A ground-state bootstrap for a spin-½ chain with XIZ, ZIX, XZ, ZX and X terms

Each site n ∈ ℤ has a spin ½, with Pauli matrices Xₙ, Yₙ, Zₙ, and

H = Σₙ [XₙZₙ₊₂ + ZₙXₙ₊₂ − 2 (XₙZₙ₊₁ + ZₙXₙ₊₁) − Xₙ].

Without a trial state, bound ⟨ZₙZₙ₊₁⟩ and the energy per site, e, in every translation-invariant ground state.

Bounds are rounded outwards (lower ones down, upper ones up). Widths and percentages come from the printed bounds.

A ground state is stationary and no local operator A can lower its energy, so ⟨[H, A]⟩ = 0 and ⟨A†[H, A]⟩ ≥ 0. Here

[H, Xₙ] = 2i(−2Xₙ₋₁Yₙ − 2YₙXₙ₊₁ + Xₙ₋₂Yₙ + YₙXₙ₊₂),
[H, Yₙ] = 2i(−Zₙ + 2Xₙ₋₁Xₙ − 2Zₙ₋₁Zₙ + 2XₙXₙ₊₁ − 2ZₙZₙ₊₁ − Xₙ₋₂Xₙ + Zₙ₋₂Zₙ − XₙXₙ₊₂ + ZₙZₙ₊₂),
[H, Zₙ] = 2i(Yₙ + 2Zₙ₋₁Yₙ + 2YₙZₙ₊₁ − Zₙ₋₂Yₙ − YₙZₙ₊₂).

A semidefinite program over locally translation-invariant density matrices on four spins gives only ⟨ZₙZₙ₊₁⟩ ≥ −1. Each line adds one equation, or the real part of one inequality, rescaled and with its strings translated to the origin. It was picked for its gain and brevity, from up to 12 violated ones tried at that step. Its value at the previous optimum and the program's new bound follow.
- A = Y₁: ⟨Z₁ − 4X₁X₂ + 4Z₁Z₂ + 2X₁X₃ − 2Z₁Z₃⟩ = 0 (was −6.00), and now ⟨ZₙZₙ₊₁⟩ ≥ −0.708.
- A = X₂ − Z₂: ⟨X₁ + Z₁ + 4X₁X₂ + 4X₁Z₂ + 4Z₁X₂ + 4Z₁Z₂ − 2X₁X₃ − 2X₁Z₃ − 2Z₁X₃ − 2Z₁Z₃⟩ ≥ 0 (was −7.66), and now ⟨ZₙZₙ₊₁⟩ ≥ −0.543.
- A = 2X₂ − 2Z₂ − iY₁X₂: ⟨5X₁ + 2Z₁ + 24X₁X₂ + 10X₁Z₂ + 22Z₁X₂ + 16Z₁Z₂ − 12X₁X₃ − 11X₁Z₃ − 11Z₁X₃ − 4Z₁Z₃⟩ ≥ 0 (was −0.61), and now ⟨ZₙZₙ₊₁⟩ ≥ −0.538.
- A = Z₁Y₂: ⟨2Z₁ − Y₁Y₂ + Z₁Z₂ + X₁Z₂X₃ + Y₁Y₂Z₃ − 2Z₁X₂X₃ − 2Z₁Y₂Y₃ + Z₁Z₂Z₃ + Z₁X₂X₄ − Z₁Z₂Z₄ + Z₁Y₃Y₄⟩ = 0 (was −0.21), and now ⟨ZₙZₙ₊₁⟩ ≥ −0.535.

Starting afresh from ⟨ZₙZₙ₊₁⟩ ≤ 1:
- A = 2X₁ + iY₁X₂: ⟨X₁ + 4X₁X₂ + 10X₁Z₂ + 14Z₁X₂ − 8X₁X₃ − 7X₁Z₃ − 7Z₁X₃ + 4X₁X₄⟩ ≥ 8 (was 0.00), and now ⟨ZₙZₙ₊₁⟩ ≤ 0.649.
- A = 2Z₁ − iY₁Z₂: ⟨6X₁ − 4Z₁ + 14X₁Z₂ + 10Z₁X₂ + 4Z₁Z₂ − 7X₁Z₃ − 7Z₁X₃ − 8Z₁Z₃ + 4Z₁Z₄⟩ ≥ 8 (was 0.90), and now ⟨ZₙZₙ₊₁⟩ ≤ 0.628.
- A = Y₁: ⟨Z₁ − 4X₁X₂ + 4Z₁Z₂ + 2X₁X₃ − 2Z₁Z₃⟩ = 0 (was 2.24), and now ⟨ZₙZₙ₊₁⟩ ≤ 0.593.
- A = X₁ + X₂ + iY₁X₂: ⟨X₁ + Z₁ − 2X₁X₂ + 6X₁Z₂ + 10Z₁X₂ − 2X₁X₃ − 5X₁Z₃ − 5Z₁X₃ − 2Z₁Z₃ + 2X₁X₄⟩ ≥ 4 (was 2.75), and now ⟨ZₙZₙ₊₁⟩ ≤ 0.516.

Starting afresh from e ≤ 3.531:
- A = Y₁ + iZ₁Z₂: ⟨3X₁ − 2Z₁ + 8X₁Z₂ − 4Y₁Y₂ + 8Z₁X₂ + 2Z₁Z₂ − 4X₁Z₃ − 4Z₁X₃ − 4Z₁Z₃ + 2Z₁Z₄⟩ ≥ 4 (was −18.31), and now e ≤ 0.513.
- A = X₂ + iX₁Y₂ − iY₁Z₂: ⟨3X₁ + 2Z₁ + 14X₁Z₂ + 4Y₁Y₂ + 2Z₁X₂ − 2Z₁Z₂ − 7X₁Z₃ − 7Z₁X₃ + 4Z₁Z₃ − 2Z₁Z₄⟩ ≥ 4 (was −8.81), and now e ≤ 0.056.
- A = X₁ + iY₁X₂ − iZ₁Y₂: ⟨3X₁ + 2Z₁ + 2X₁Z₂ + 4Y₁Y₂ + 14Z₁X₂ − 2Z₁Z₂ − 7X₁Z₃ − 7Z₁X₃ + 4Z₁Z₃ − 2Z₁Z₄⟩ ≥ 4 (was −12.63), and now e ≤ −0.307.

The state may be averaged over complex conjugation and over the Pauli strings that commute with H, which settles many equations. With the remaining ones that fit the window (for single strings A within it), and the inequalities of all A on k adjacent spins, the bounds are as follows. Widths are those of e, relative to the estimate |e| ≈ 3.30445 from the trial state below.

spins | k | equations | ⟨ZₙZₙ₊₁⟩ | e | width / |e| | time
3 | 1 | 1 | −0.540 to 0.769 | −3.538 to 0.001 | 107% | 0.06 s
4 | 2 | 5 | −0.446 to 0.116 | −3.531 to −1.550 | 60% | 0.1 s
5 | 3 | 22 | −0.373 to −0.031 | −3.3609 to −2.518 | 26% | 2 s
6 | 3 | 94 | −0.366 to −0.082 | −3.357 to −2.678 | 21% | 26 s

A matrix-product state of bond dimension 32 has ⟨ZₙZₙ₊₁⟩ = −0.3570 and proves e ≤ −3.30445. On five spins:

conditions | ⟨ZₙZₙ₊₁⟩
equations only | −0.456 to 0.916
equations, k = 1 | −0.439 to 0.709
equations, k = 2 | −0.407 to 0.055
equations, k = 3 | −0.373 to −0.031
e ≤ −3.30445 only | −0.468 to −0.159
equations, k = 3, e ≤ −3.30445 | −0.371 to −0.283

On five spins positivity alone gives e ≥ −3.3668, and commutators raise that to −3.3609, closing about 9% of its gap to −3.30445. Without a trial state, the best bounds are −0.366 ≤ ⟨ZₙZₙ₊₁⟩ ≤ −0.082 and −3.357 ≤ e ≤ −2.678. They come from the first table's row for six spins. The programs' certificates are not printed.